Is Seidl's plan optimal for three particles with a Gaussian repulsion?

On a continuous line, the unit cells from x = 0 to 9 have constant densities ρ = A 0.15, B 0.15, C 0.2, D 0.25, E 0.3, F 0.35, G 0.45, H 0.5, J 0.65. Pairs at distance d repel with w = exp(−d²/4). V is the least mean repulsion of any plan, a joint distribution of the 3 positions with density ρ.

Bounds on V are rounded outwards (lower ones down, upper ones up), and percentages come from the printed numbers. Numbers after “at least” are rounded down, and those after “within” up, as is the constant κ.

With ∫xρ = 17.15 and ∫x²ρ = 115.700, the mean d² of a pair is at most (115.700 − 294.123/3) ≈ 17.66, which would need a fixed centre of mass. As w is falling and convex in d², V ≥ 0.036.

The running totals of ρ are 0.15, 0.3, 0.5, 0.75, 1.05, 1.4, 1.85, 2.35, 3. Seidl's plan puts particles where they reach t, t + 1 and t + 2, for t uniform in (0, 1), moving linearly through
t | positions | repulsion, at the unrounded positions
0 | 0, 4.83, 7.3 | 0.221
0.05 | 0.33, 5, 7.4 | 0.241
0.15 | 1, 5.29, 7.6 | 0.272
0.3 | 2, 5.71, 7.9 | 0.335
0.35 | 2.25, 5.86, 8 | 0.356
0.4 | 2.5, 6, 8.08 | 0.387
0.5 | 3, 6.22, 8.23 | 0.440
0.75 | 4, 6.78, 8.62 | 0.580
0.85 | 4.33, 7, 8.77 | 0.634
1 | 4.83, 7.3, 9 | 0.717
Integrating over t gives V ≤ 0.447921. The plan would be optimal if w were convex in d, but w is concave below d ≈ 1.41. The tangent at d = 2.25 stays under w down to 0, and using it on that stretch makes w convex and gives V ≥ 0.438697. The two differ because neighbours come within 1.70.

A plan on cell centres becomes a continuous one, with the same distances, when all particles slide together across their cells. This one gives V ≤ 0.504:
probability | cells | d | repulsion, rounded
0.05 | AEH | 4, 7, 3 | 0.018 + 5×10⁻⁶ + 0.105 ≈ 0.123
0.1 | AFH | 5, 7, 2 | 0.002 + 5×10⁻⁶ + 0.368 ≈ 0.370
0.15 | BFH | 4, 6, 2 | 0.018 + 0.0001 + 0.368 ≈ 0.386
0.05 | CFH | 3, 5, 2 | 0.105 + 0.002 + 0.368 = 0.475
0.05 | CFJ | 3, 6, 3 | 0.105 + 0.0001 + 0.105 ≈ 0.210
0.1 | CGJ | 4, 6, 2 | 0.018 + 0.0001 + 0.368 ≈ 0.386
0.25 | DGJ | 3, 5, 2 | 0.105 + 0.002 + 0.368 = 0.475
0.1 | EGJ | 2, 4, 2 | 0.368 + 0.018 + 0.368 = 0.754
0.15 | EHJ | 3, 4, 1 | 0.105 + 0.018 + 0.779 = 0.902

For a lower bound, take any plan and round each coordinate up or down at random, independently and without bias, to a mesh of spacing h. That adds a variance of h²/6 on average, so if w″ ≤ κ the repulsion rises by at most κh²/6 for each pair, or κh²/2 in all. Here w″ peaks at d² = 6, and κ = 0.224 suffices. Whatever the plan, each cell's weight goes equally to its ends, giving node occupations m. So for any potential u on the nodes, the rounded plan costs at least the mesh bound, Σmu + min(repulsion − Σu), minimized over all their configurations. For h = 1, with an optimal u rounded:
x = 0, 1, 2, 3, 4, 5, 6, 7, 8, 9: m = 0.075, 0.15, 0.175, 0.225, 0.275, 0.325, 0.4, 0.475, 0.575, 0.325; u = 0, 0.017, 0.104, 0.193, 0.321, 0.6, 0.775, 1.074, 0.812, 0.384
Rounded down, Σmu is 1.7593 and the minimum is −1.3053, with particles at 1, 5 and 8.

Finer meshes, with upper bounds from sliding plans across cells of side h (the best of which stands for V in gap/V), give
h | nodes | mesh bound | κh²/2, rounded up | V ≥ | V ≤ | gap/V | time
1 | 10 | 0.454 | 0.112 | 0.342 | 0.504 | 36% | 0.01 s
1/2 | 19 | 0.449 | 0.028 | 0.421 | 0.463 | 9.4% | 0.02 s
1/4 | 37 | 0.4491 | 0.0070 | 0.4421 | 0.4510 | 2.0% | 0.02 s
1/8 | 73 | 0.44802 | 0.00175 | 0.44627 | 0.44886 | 0.58% | 0.05 s
1/16 | 145 | 0.44799 | 0.00044 | 0.44755 | 0.44813 | 0.13% | 0.2 s
1/32 | 289 | 0.447926 | 0.000110 | 0.447816 | 0.447980 | 0.037% | 2 s

The best of these bounds are 0.447816 ≤ V ≤ 0.447921, so Seidl's plan is within 0.024%, but not proved optimal. Changing the range in w = exp(−d²/s), and taking the better of the mesh h = 1/16 and the bounds from Seidl's plan:
s | V ≥ | V ≤ | Seidl's plan | which is
1 | 0.02197 | 0.02198 | 0.02198 | optimal, as the tangent at d = 1.13 leaves w unchanged at all its distances
9 | 0.98540 | 0.98577 | 0.98793 | too high by at least 0.21%
36 | 2.0113 | 2.0115 | 2.0628 | too high by at least 2.5%